Bounds on the spin states of a linear bridge between two t₂g³ ions

The cluster has eight orbitals and 10 electrons, with model parameters in eV:
- ion A: orbitals xz, yz and xy at ε = −11, with xz and yz raised by 0.3; U = 6, J = 1
- ligand L: orbitals x and y at ε = 0; no interaction
- ion B: orbitals xz, yz and xy at ε = −11, with xz and yz raised by 0.3; U = 6, J = 1
Each atom has Σ εᵢnᵢ + U Σ nᵢ↑nᵢ↓, plus Kanamori's (U − 5J/2)nᵢnⱼ − 2J Sᵢ·Sⱼ + J(c†ᵢ↑c†ᵢ↓cⱼ↓cⱼ↑ + h.c.) for each pair of its orbitals. The hopping −t Σσ (c†ᵢσ cⱼσ + h.c.) has t = 0.7 for A(xz)–L(x), A(yz)–L(y), B(xz)–L(x) and B(yz)–L(y).

E(S) is this finite model's lowest energy with total spin S, measured from −46.8 eV, the rounded minimum without hopping. Which spin is lowest, and how much of the Hilbert space does a proof need?

Bounds are rounded outwards (lower ones down, upper ones up, after a tiny safety margin that can shift even round values). Differences and percentages come from the printed numbers, and those marked ≤ are rounded up.

Write n(s) for an atom with n electrons and spin s. The atomic multiplets used below are
- A: 3(3/2) at −23.4; 3(1/2) at −20.4 and −18.4; 4(1) at −20.1; 5(1/2) at −13.8
- L: 0 for any filling
- B: 2(1) at −18.7; 3(3/2) at −23.4; 3(1/2) at −20.4 and −18.4; 4(1) at −20.1; 4(0) at −18.1

Sort the states of spin S into classes by the multiplet on each atom, merging classes that differ by a symmetry of the bond pattern. If a state's parts have lengths xₖ, then ⟨H⟩ ≥ Σ fₖxₖ² − 2Σ τₖₗxₖxₗ, where fₖ is class k's atomic energy and τₖₗ, for l < k, is the norm of the hopping between two classes. So this comparison matrix's lowest eigenvalue bounds E(S) from below. H also conserves the parity of the electron count in each of {A(xz), L(x), B(xz)}, {A(yz), L(y), B(yz)}, A(xy) and B(xy), so each parity sector can have its own matrix, and E(S) is at least the least of their bounds. Numerically a lowest state lies in (even, even, odd, odd) for S = 0 and 3. There the matrix has 25 classes for S = 0 and four classes for S = 3, of which the table lists the main ones.

class | A L B | f | τ to earlier rows, S = 0 | τ to earlier rows, S = 3 | x² at the bound, S = 0 | true weight
1 | 3(3/2) 4(0) 3(3/2) | 0 | – | – | 0.840 | 0.843
2 | 4(1) 3(1/2) 3(3/2) | 3.3 | 1.40 to 1 | 1.40 to 1 | 0.147 | 0.146
3 | 3(1/2) 4(0) 3(1/2) | 6 | – | no such state | 0.00002 | <10⁻⁵
4 | 4(1) 3(1/2) 3(1/2) | 6.3 | 1.21 to 3 | no such state | 0.0006 | 0.0002
5 | 4(1) 2(0) 4(1) | 6.6 | 1.40 to 2, 0.990 to 4 | no such state | 0.007 | 0.006
6 | 4(1) 2(1) 4(1) | 6.6 | 0.572 to 2, 1.07 to 4 | 0.990 to 2 | 0.001 | 0.001
7 | 3(1/2) 4(0) 3(1/2) | 8 | 0.857 to 4 | no such state | 0.00002 | <10⁻⁵
8 | 4(1) 4(0) 2(1) | 8 | 0.808 to 2, 0.756 to 4 | no such state | 0.002 | 0.002
9 | 4(1) 3(1/2) 3(1/2) | 8.3 | 0.857 to 5, 0.700 to 6, 0.857 to 7, 0.495 to 8 | no such state | 0.0002 | 0.00006
10 | 4(1) 2(1) 4(0) | 8.6 | 0.783 to 4, 0.350 to 9 | no such state | 0.00001 | <10⁻⁵
11 | 5(1/2) 2(1) 3(3/2) | 9.6 | 0.990 to 2 | 0.990 to 2 | 0.002 | 0.002
12 | 5(1/2) 2(0) 3(1/2) | 12.6 | 0.857 to 4 | no such state | <10⁻⁵ | <10⁻⁵
13 | 5(1/2) 1(1/2) 4(1) | 12.9 | 1.21 to 5, 0.990 to 6, 0.495 to 10, 1.14 to 11, 0.857 to 12 | no such state | 0.0002 | 0.0002
14 | 5(1/2) 3(1/2) 2(1) | 14.3 | 0.700 to 8, 1.14 to 11, 0.857 to 12 | no such state | 0.00003 | 0.00003
the rest | … | … | … | … | 0.00001 | <0.0001

With their entries unrounded, the whole matrices' lowest eigenvalues are at least −0.58586 and −0.54306. Next, keep all states below a cut in f. Alone they give an upper bound. Keeping their coupling to the rest, whose own block is replaced by floors from its comparison matrix, gives a lower bound. For S = 0 the cuts keep 1, 1, 37, 354 and 968 of 1176 states. The last row is a verified diagonalization, and the others took 22 s in all.

method | E(0) | E(1) | E(2) | E(3)
classes by charge alone | ≥ −0.9953 | ≥ −0.9954 | ≥ −0.8181 | ≥ −0.5870
classes by multiplet | ≥ −0.5859 | ≥ −0.6825 | ≥ −0.6800 | ≥ −0.5431
classes by multiplet and parity | ≥ −0.5859 | ≥ −0.6538 | ≥ −0.6522 | ≥ −0.5431
cut at 1 eV | [−0.586, 0.001] | [−0.654, 0.001] | [−0.653, 0.001] | [−0.544, 0.001]
cut at 3 eV | [−0.586, 0.001] | [−0.654, 0.001] | [−0.653, 0.001] | [−0.544, 0.001]
cut at 6 eV | [−0.5859, −0.5139] | [−0.652, −0.513] | [−0.5995, −0.5139] | [−0.5431, −0.5139]
cut at 10 eV | [−0.5845, −0.5803] | [−0.5775, −0.5742] | [−0.5632, −0.5618] | [−0.5431, −0.5430]
cut at 16 eV | [−0.5830, −0.5829] | [−0.5764, −0.5763] | [−0.5631, −0.5630] | [−0.5431, −0.5430]
all states | [−0.58296, −0.58295] | [−0.57636, −0.57635] | [−0.56310, −0.56309] | [−0.54306, −0.54305]

For S = 0 the multiplet bound in the sector shown misses the last row's upper end by 0.00291 eV, or 0.50% of |E(0)|, which measures the gain from hopping. Making the true state's couplings between classes all negative changes nothing, so the slack comes from its parts not attaining the norms and floors. The ground state is a singlet, and the triplet is 6.59 to 6.61 meV higher. Given its upper bound, the rows down to the cut at 10 eV already exclude the other spins shown. Comparing the bounds by multiplet and parity with each other would wrongly favour S = 1. Successive intervals from S = 0 are in the ratio 1 : 2.01 : 3.04, where a Heisenberg coupling gives 1 : 2 : 3 and pure double exchange gives equal ones.

With every hopping scaled, the bound by multiplet and parity and a numerical eigenvector give these brackets.

factor | E(0) | E(1) | E(2) | E(3) | width/|E(0)|
0.25 | [−0.03708, −0.03707] | [−0.03734, −0.03704] | [−0.03736, −0.03697] | [−0.03689, −0.03688] | ≤0.03%
0.5 | [−0.14783, −0.14777] | [−0.1521, −0.1472] | [−0.1523, −0.1463] | [−0.14483, −0.14482] | 0.041%
1.5 | [−1.313, −1.283] | [−1.658, −1.257] | [−1.582, −1.204] | [−1.12194, −1.12193] | 2.3%
2 | [−2.351, −2.222] | [−3.290, −2.159] | [−2.903, −2.026] | [−1.81899, −1.81898] | 5.8%